A Delsarte–Yudin test of the axes through an eigenspace embedding of the block graph of a Steiner system S(2, 3, 21) as a ground state of exp(−2r)/r on ℝP¹⁹

N = 70 undirected axes in ℝ²⁰ act as classical particles. Two at an angle θ have the distance r = sin θ. The energy E sums exp(−2r)/r over all 2415 pairs, and E₀ is its minimum. The candidate is the axes through the vertices of the block graph of a Steiner system S(2, 3, 21), which is distance-regular with intersection array {27, 14; 1, 9}, projected on the eigenspace 6 of its adjacency matrix and normalized.

Bounds are rounded outwards (lower ones down, upper ones up). Unlike other decimals, differences from a bound (also as percentages) use its printed value.

A vertex has 27, 42 others at graph distances 1, 2. The eigenvalue equation for the inner products t_i at distance i reads 27t₁ = 6, 1 + 12t₁ + 14t₂ = 6t₁, so they are 2/9, −1/6. Their squares sum to 7/2 over all vertices, which confirms the dimension 70/(7/2) = 20. For axes these inner products are squared.

Write exp(−2r)/r as f(t), with t = cos²θ. The zonal polynomials of ℝP¹⁹ are P₁ = (20t − 1)/19, P₂ = (176t² − 44t + 1)/133, P₃ = (5824t³ − 3120t² + 360t − 5)/3059, … Decimals are calculated from unrounded values, and then rounded.
t | partners n | f | P₁ | P₂ | P₃
1/36 | 42 | 0.141148725 | −4/171 | −1/1539 | 283/318573
4/81 | 27 | 0.145923872 | −1/1539 | −697/124659 | 0.0019191
So E/N = ½ Σ n f = 4.9340955. The candidate's structure factors S_k = 1 + Σ n P_k are S₁ = 0, S₂ = 3794/4617, S₃ = 1.0891, so it's a 1-design. Any configuration's S_k are sums of squares, and for h = Σ c_k P_k,
2E/N = 70c₀ − h(1) + Σ n (f − h) + Σ_(k≥1) c_k S_k.
A bound needs h ≤ f and c₁, c₂, … ≥ 0.

Interpolating f at its own 1/36, 1/36, 4/81, 4/81 gives Newton coefficients 0.141148725, 0.215741708, 0.244358998, 0.252485111, and h = 0.147331591 + 0.261941304 P₁ + 0.26684903 P₂ + 0.132615377 P₃. It proves E₀/N ≥ 4.7522, and misses the candidate by (c₂S₂ + c₃S₃)/2 ≈ 0.182.

With S₁ = 0 the 69 partners have the mean t = 5/138, so Jensen's inequality suggests a tangent nearby. At t = 1/28, f = 0.142876138 and f′ = 0.219581861, so the tangent is h = 0.146013022 + 0.208602768 P₁. The slack f − h = (t − 1/28)² f⁽²⁾(ξ)/2 is nonnegative, like every derivative of f. Hence E₀/N ≥ (70c₀ − h(1))/2 ≈ (70 × 0.146013022 − 0.35461579)/2, and
4.933147 ≤ E₀/N ≤ 4.934096.

These bounds differ by 0.000949, which is 0.62% of the 0.152 saved over random positions. Of the slack, 33.9% comes from t = 1/36 and 66.1% from t = 4/81. The best of 47 numerical descents stops 0.00083 per particle above the candidate, so its optimality is left open here.